Proving the ground-state spin of a dimer of face-sharing t₂g ions with three electrons as the crystal field varies

The cluster has six orbitals and three electrons, with model parameters in eV:
- ion A: orbitals a, e and e′ at ε = 0, with a raised by 0.3; U = 2, J = 0.3
- ion B: orbitals a, e and e′ at ε = −0.5, with a raised by 0.3; U = 2, J = 0.3
Each atom has Σ εᵢnᵢ + U Σ nᵢ↑nᵢ↓, plus Kanamori's (U − 5J/2)nᵢnⱼ − 2J Sᵢ·Sⱼ + J(c†ᵢ↑c†ᵢ↓cⱼ↓cⱼ↑ + h.c.) for each pair of its orbitals. The hopping −t Σσ (c†ᵢσ cⱼσ + h.c.) has t = 1.4 for A(a)–B(a); t = −0.35 for A(e)–B(e) and A(e′)–B(e′).

Let H(λ) be this Hamiltonian with λ eV added to the levels of A(a) and B(a). E(S) is the finite model's lowest energy with three electrons and total spin S. Which spin is lowest at each point of 0 ≤ λ ≤ 1.5?

Lower bounds are rounded down, intervals where the spin is proved are rounded inwards, and those that contain a crossing outwards. Percentages come from the printed intervals.

Values on a grid prove nothing in between, but each E is a minimum of functions linear in λ, and so is concave. It therefore lies above the chord through any two lower bounds, between their points, and below the straight line ⟨H(λ)⟩ of any one trial state, whose slope is that state's occupation of the raised orbitals. The lower bounds below come from verified Cholesky factorizations (the numbers of multiplets are 70 for S = 1/2 and 20 for S = 3/2; 0.1 s in all), and the lines from the lowest state at each point, rounded upwards.

λ | E(1/2) ≥ | line above E(1/2) | E(3/2) ≥ | line above E(3/2)
0 | −1.4205 | −1.4204 + 1.9856λ | −1.1981 | −1.198 + 1.0001λ
0.23 | −0.9649 | −1.4188 + 1.9739λ | −0.9681 | −1.198 + 1.0001λ
0.5 | −0.4433 | −0.9432 + 1.0001λ | −0.6981 | −1.198 + 1.0001λ
0.92 | −0.2611 | −0.2743 + 0.0145λ | −0.2781 | −1.198 + 1.0001λ
1 | −0.2601 | −0.2696 + 0.0096λ | −0.1981 | −1.198 + 1.0001λ
1.5 | −0.2579 | −0.261 + 0.0022λ | −0.0802 | −0.0801 + 0.0001λ

The lines above E(1/2) from λ = 1 and 1.5 meet at λ ≈ 1.162, at a height of −0.2584. The rival chord, under E(3/2), is at −0.1599 there and clears both ends too, so S = 1/2 on that whole interval. Between λ = 0 and 0.23, the chord under E(3/2) minus the line −1.4204 + 1.9856λ above E(1/2) goes from 0.2223 to −0.004388, which gives S = 1/2 from 0 up to 0.225. Between λ = 0.92 and 1, the chord under E(1/2) minus the line −1.198 + 1.0001λ above E(3/2) goes from 0.016808 to −0.0622, which gives S = 3/2 from 0.92 up to 0.9370. The points were chosen one at a time, each near the middle of a long stretch that was still open. Using every interval's chords and the lines from its two ends, they decide this much:

point added | proved | share of the range left open
0 and 1.5 | S = 1/2 on (0, 0.17) and (1.27, 1.5) | 73%
0.5 | S = 1/2 on (0, 0.22) and (1.22, 1.5); S = 3/2 on (0.24, 0.81) | 29%
1 | S = 1/2 on (0, 0.225) and (0.938, 1.5); S = 3/2 on (0.234, 0.901) | 3.1%
0.92 | S = 1/2 on (0, 0.2255) and (0.9374, 1.5); S = 3/2 on (0.2332, 0.937) | 0.54%
0.23 | S = 1/2 on (0, 0.2266) and (0.9374, 1.5); S = 3/2 on (0.2269, 0.937) | 0.047%

The doublet and the quartet cross somewhere in 0.2266 ≤ λ ≤ 0.2269. At λ = 0.23 their lines' slopes are 1.9739 and 1.0001, so raising λ favours the quartet. The quartet and the doublet cross somewhere in 0.9370 ≤ λ ≤ 0.9374. At λ = 0.92 their lines' slopes are 1.0001 and 0.0145, so raising λ favours the doublet.